Casimir bounds for Ni₁₅ as a polyhedron of 20 triangles and 3 quadrilaterals

All 15 sites are Ni²⁺ (s = 1). H = Σ J Sᵢ·Sⱼ over 36 bonds (model values, cm⁻¹):
J = 10 on the path 1–2–…–15, 1–3, 1–5, 1–6, 2–4, 2–5, 3–6, 4–6, 4–9, 5–8, 7–9, 7–10, 7–15, 8–14, 8–15, 9–14, 10–12, 10–14, 10–15, 11–13, 11–15, 12–14, 13–15
Bound E₀, the lowest of its 1.4×10⁷ energies, by splitting H into solvable pieces.

Bounds are rounded outwards (lower ones down, upper ones up). Gaps, the slack and its shares come from the printed numbers.

If H is a sum of pieces, E₀ is at least the sum of their lowest eigenvalues. S(A) sums the spins on the sites A, so S(A)² = Σ s(s+1) + 2Σ Sᵢ·Sⱼ. Two such spins of sizes a and b, coupled to c (written a ⊗ b → c), have S(A)·S(B) = [c(c+1) − a(a+1) − b(b+1)]/2. Images are under the 6 symmetries generated by (1 3)(4 5)(8 9)(10 15)(12 13) and (2 3)(5 6)(7 8)(10 14)(11 13).

Minimizing each bond, E₀ ≥ −36×10×1×(1 + 1) = −720. That would need S₁₀·S(7,9,11,12,14,15) = −6×2 = −12, below its minimum −7.

A star is a site with some of its neighbours. A linear program shares the couplings among stars:
  5 S₁₀·S(7,9,11,12,14,15) ≥ −5×1×(6 + 1) = −35; likewise S₁₄·S(8,9,10,12,13,15) and S₁₅·S(7,8,10,11,13,14)
  5 S₄·S(2,3,5,6,9) ≥ −5×1×(5 + 1) = −30; likewise S₅·S(1,2,4,6,8) and S₆·S(1,3,4,5,7)
  5 S₇·S(6,8,9,10,15) ≥ −5×1×(5 + 1) = −30; likewise S₈·S(5,7,9,14,15) and S₉·S(4,7,8,10,14)
  5 S₁·S(2,3,5,6) ≥ −5×1×(4 + 1) = −25; likewise S₂·S(1,3,4,5) and S₃·S(1,2,4,6)
  5 S₁₁·S(10,12,13,15) ≥ −5×1×(4 + 1) = −25; likewise S₁₂·S(10,11,13,14) and S₁₃·S(11,12,14,15)
Pairs in several pieces get their full J: 2×5 = 10 on 1–2, 1–5, 4–5, 4–9, 7–8, 7–10, 10–11, 10–14, 11–12 (and pairs equivalent by symmetry). So E₀ ≥ −3×35 − 3×30 − 3×30 − 3×25 − 3×25 = −435. No weights do better: ⟨Sᵢ·Sⱼ⟩ = −1.5 on 1–2, 4–5, 7–8, 10–14, 11–12; −1 on 1–5, 4–9, 7–10, 10–11 (and images) obeys all such inequalities at this energy. But it makes S(1,2,3)² = 6 + 2×(−3×1.5) = −3, below its minimum 0.

Adding triangles:
  5 S₄·S(2,3,5,9) ≥ −5×1×(4 + 1) = −25 [6 images]
  5 S(1,2,3)² ≥ 0
  5 S(7,8,15)² ≥ 0; likewise S(7,9,10)² and S(8,9,14)²
  5 S(10,11,12)² ≥ 0; likewise S(11,13,15)² and S(12,13,14)²
  5 S(10,14,15)² ≥ 0
Pairs in several pieces get their full J: 2×5 = 10 on 1–5, 4–5, 4–9 (and pairs equivalent by symmetry). Subtract the squares' s(s+1) terms, 120×2 = 240. So E₀ ≥ −6×25 − 240 = −390. Bicliques such as S(1,4)·S(2,3,5,6) gain nothing.

Any state's mean energy bounds E₀ from above. A collinear state with 2, 4, 6, 8, 10, 13 down frustrates 1–3, 1–5, 2–4, 4–6, 7–9, 7–15, 9–14, 11–12, 11–15, 12–14, 14–15 and gives −25×10 + 11×10 = −140. In a coupled state Sᵢ acts as gᵢS(A) (projection theorem), with g = 1 at first. Joining A to B adds the energy K times the product S(A)·S(B), where K = Σ J gᵢgⱼ over the bonds between them:
  Align S(1,4) to 2: g = 1/2.
  Align S(3,5) to 2: g = 1/2.
  Align S(8,10,13) to 3: g = 1/3.
  Align S(9,12,15) to 3: g = 1/3.
  Align S(11,14) to 2: g = 1/2.
  S(1,4) with S(3,5), 2 ⊗ 2 → 2: product (6 − 6 − 6)/2 = −3, K = 4×10×(1/2)×(1/2) = 10, energy −30; g scales by 1/2 and 1/2.
  S(1,3,4,5) with S₂, 2 ⊗ 1 → 1: product (2 − 6 − 2)/2 = −3, K = 4×10×(1/4) = 10, energy −30; g scales by (6 − 3)/2 = 3/2 and −1/2.
  S(1…5) with S₇, 1 ⊗ 1 → 2: product (6 − 2 − 2)/2 = 1, K = 0, energy 0; g scales by 1/2 and 1/2.
  S(8,10,13) with S(9,12,15), 3 ⊗ 3 → 3: product (12 − 12 − 12)/2 = −6, K = 7×10×(1/3)×(1/3) = 70/9, energy −140/3; g scales by 1/2 and 1/2.
  S(1…5,7) with S₆, 2 ⊗ 1 → 1: product (2 − 6 − 2)/2 = −3, K = 4×10×(3/16) + 10×(1/2) = 12.5, energy −37.5; g scales by (6 − 3)/2 = 3/2 and −1/2.
  S(1…7) with S(11,14), 1 ⊗ 2 → 3: product (12 − 2 − 6)/2 = 2, K = 0, energy 0; g scales by (2 + 2)/12 = 1/3 and 2/3.
  S(1…7,11,14) with S(8,9,10,12,13,15), 3 ⊗ 3 → 0: product (0 − 12 − 12)/2 = −12, K = 2×10×(3/32)×(1/6) + 4×10×(1/6)×(1/4) + 10×10×(1/6)×(1/3) = 1085/144, energy −1085/12.
So E₀ ≤ −2×30 − 140/3 − 37.5 − 1085/12 = −2815/12, with S = 0.

method | certified E₀ | relative gap to −256.89
36 bonds | ≥ −720.00 | 180%
+ 393 stars | ≥ −435.00 | 69%
+ 23 triangles | ≥ −390.00 | 52%
+ 99 bicliques | ≥ −390.00 | 52%
+ mixtures of S(A)², S(B)², S(A)·S(B) on pairs, ≤ 6 connected sites, stars or bicliques (0.4 s) | ≥ −282.24 | 9.9%
SDP, ⟨O†O⟩ ≥ 0 for O linear in the spins (25 moments, <0.1 s) | ≥ −390.01 | 52%
SDP, O quadratic (1035 moments, 2 s) | ≥ −264.01 | 2.8%
collinear | ≤ −140.00 | 46%
coupled | ≤ −234.58 | 8.7%
matrix-product state (80 multiplets kept, S = 0, 2 s) | ≤ −256.89 | 0

Uncertified ⟨Sᵢ·Sⱼ⟩, averaged over images, in the matrix-product state (coupled state in brackets): −0.762 (−0.750) on 1–2, −0.667 (−0.688) on 1–5, −0.634 (−0.625) on 4–5, −1.232 (−0.625) on 4–9, −0.652 (−0.556) on 7–8, −0.604 (−0.611) on 7–10, −0.678 (−0.667) on 10–11, −0.630 (−0.667) on 10–14, −0.758 (−0.667) on 11–12. The last split's slack, −256.89 + 390 = 133.11, divides among its pieces by how far their means in that state (from unrounded correlations) exceed their minima:
piece | mean | minimum | share with images
5 S₄·S(2,3,5,9) | −16.0 | −25 | 41%
5 S(7,8,15)² | 11.4 | 0 | 26%
5 S(10,11,12)² | 8.9 | 0 | 20%
5 S(10,14,15)² | 11 | 0 | 8%
5 S(1,2,3)² | 7.1 | 0 | 5%